20 free fermions in a floor plan of eleven rectangles

· · A · ·
· B C · ·
· D E F G
H I J K ·

The lettered columns are 2, 2, 2, 2 and 2 wide, and the rows, from the top, 2, 1, 3 and 2 high. Spinless fermions fill the lowest 20 levels λₙ of the continuum −∇² in their union, which has hard walls. Bound each level and the total energy. How evenly do they spread?

Bounds are rounded outwards (lower ones down, upper ones up). Gaps and percentages come from the printed bounds.

With area 48, the Li–Yau bound on the sum is 2π×20²/48 ≥ 52.35. Cutting the region into rectangles, and freeing each side that isn't entirely wall, lowers every level. A rectangle's levels are π² times the sum of (half-waves/length)² along x and y:

piece | size | hard on | levels/π²
A | 2×2 | left, right, top | (1/2)² + (1/4)² = 5/16; too high: (1/2)² + (3/4)² = 13/16
BCDE | 4×4 | left | (1/8)² + 0 = 1/64; (1/8)² + (1/4)² = 5/64; (3/8)² + 0 = 9/64; (3/8)² + (1/4)² = 13/64; (1/8)² + (1/2)² = 17/64; (3/8)² + (1/2)² = 25/64; (5/8)² + 0 = 25/64; (5/8)² + (1/4)² = 29/64; (1/8)² + (3/4)² = 37/64; too high: (5/8)² + (1/2)² = 41/64
FG | 4×3 | right, top | (1/8)² + (1/6)² = 25/576; (3/8)² + (1/6)² = 97/576; (1/8)² + (1/2)² = 17/64; (3/8)² + (1/2)² = 25/64; (5/8)² + (1/6)² = 241/576; too high: (5/8)² + (1/2)² = 41/64
HIJK | 8×2 | left, right, bottom | (1/8)² + (1/4)² = 5/64; (1/4)² + (1/4)² = 1/8; (3/8)² + (1/4)² = 13/64; (1/2)² + (1/4)² = 5/16; (5/8)² + (1/4)² = 29/64; (1/8)² + (3/4)² = 37/64; too high: (1/4)² + (3/4)² = 5/8

Hard partitions raise every level:

piece | size | levels/π²
AC, G | 2×3 | (1/2)² + (1/3)² = 13/36; (1/2)² + (2/3)² = 25/36; too high: 1 + (1/3)² = 10/9
B | 2×1 | too high: (1/2)² + 1 = 5/4
DEFIJK | 6×5 | (1/6)² + (1/5)² = 61/900; (1/3)² + (1/5)² = 34/225; (1/6)² + (2/5)² = 169/900; (1/3)² + (2/5)² = 61/225; (1/2)² + (1/5)² = 29/100; (1/6)² + (3/5)² = 349/900; (1/2)² + (2/5)² = 41/100; (1/3)² + (3/5)² = 106/225; (2/3)² + (1/5)² = 109/225; (2/3)² + (2/5)² = 136/225; (1/2)² + (3/5)² = 61/100; (1/6)² + (4/5)² = 601/900; (5/6)² + (1/5)² = 661/900; (1/3)² + (4/5)² = 169/225; (2/3)² + (3/5)² = 181/225; too high: (5/6)² + (2/5)² = 769/900
H | 2×2 | (1/2)² + (1/2)² = 1/2; too high: (1/2)² + 1 = 5/4

Crouzeix–Raviart levels μₙ on triangles of diameter at most h give 1/λₙ ≤ 1/μₙ + (0.1893h)² (Liu). This proves λ₂₂ ≥ 7.49, which lets the Lehmann–Goerisch method turn 21 piecewise polynomial Ritz functions into lower bounds. Level by level, there are four lower bounds and two upper ones:

n | ≥ cut | ≥ enclosing 10×8 box | ≥ Liu | ≥ Lehmann | ≤ Ritz | ≤ partitioned
1 | 0.154 | 0.252 | 0.545 | 0.54861 | 0.54862 | 0.669
2 | 0.428 | 0.548 | 1.182 | 1.18987 | 1.18988 | 1.492
3 | 0.771 | 0.715 | 1.395 | 1.40520 | 1.40522 | 1.854
4 | 0.771 | 1.011 | 1.880 | 1.89254 | 1.89255 | 2.676
5 | 1.233 | 1.042 | 2.353 | 2.37060 | 2.37061 | 2.863
6 | 1.387 | 1.486 | 2.524 | 2.55046 | 2.55047 | 3.565
7 | 1.662 | 1.505 | 2.743 | 2.76800 | 2.76802 | 3.565
8 | 2.004 | 1.733 | 3.398 | 3.42900 | 3.42901 | 3.828
9 | 2.004 | 1.782 | 3.421 | 3.45158 | 3.45159 | 4.047
10 | 2.621 | 2.195 | 3.790 | 3.83046 | 3.83048 | 4.650
11 | 2.621 | 2.276 | 4.051 | 4.10141 | 4.10144 | 4.782
12 | 3.084 | 2.566 | 4.393 | 4.44767 | 4.44769 | 4.935
13 | 3.084 | 2.621 | 4.809 | 4.87221 | 4.87226 | 5.966
14 | 3.855 | 2.862 | 4.904 | 4.96704 | 4.96713 | 6.021
15 | 3.855 | 2.967 | 5.227 | 5.29697 | 5.29705 | 6.591
16 | 3.855 | 3.084 | 5.602 | 5.68486 | 5.68508 | 6.854
17 | 4.129 | 3.355 | 6.057 | 6.16329 | 6.16351 | 6.854
18 | 4.472 | 3.707 | 6.293 | 6.39364 | 6.39414 | 7.249
19 | 4.472 | 3.855 | 6.476 | 6.59943 | 6.60040 | 7.414
20 | 5.705 | 3.954 | 6.798 | 6.91029 | 6.91179 | 7.940

Below, bracketing sums the cut and partitioned columns, and the finer Liu row and the last row sum theirs. The other rows are separate runs. Rows with a polynomial degree use Lehmann–Goerisch and Ritz, on meshes that are plain or graded towards the re-entrant corners. Liu's totals are compared with the last upper bound.

method | size | total ≥ | total ≤ | gap/upper | time
bracketing | 4 and 5 pieces | 52.1 | 93.9 | 45% | –
Liu, h = 0.90 | 470 edges | 65.75 | – | 17% | 60 ms
Liu, h = 0.23 | 7928 edges | 77.84 | – | 1.3% | 0.9 s
degree 2 | 135 functions | no bound, as Ritz value 21 is 7.897 | 83.84 | – | 10 ms
degree 3 | 328 functions | 76.2 | 79.4 | 4.0% | 30 ms
degree 3, graded | 736 functions | 77.3 | 79.2 | 2.4% | 50 ms
degree 5, graded | 3286 functions | 78.8731 | 78.8770 | 0.0049% | 0.2 s

A uniform gas would have 0.417 particles per unit area. The trial determinant has these densities, uncertified and rounded one by one:

   ·    · 0.28    ·    ·
   · 0.26 0.44    ·    ·
   · 0.45 0.57 0.49 0.37
0.29 0.45 0.46 0.34    ·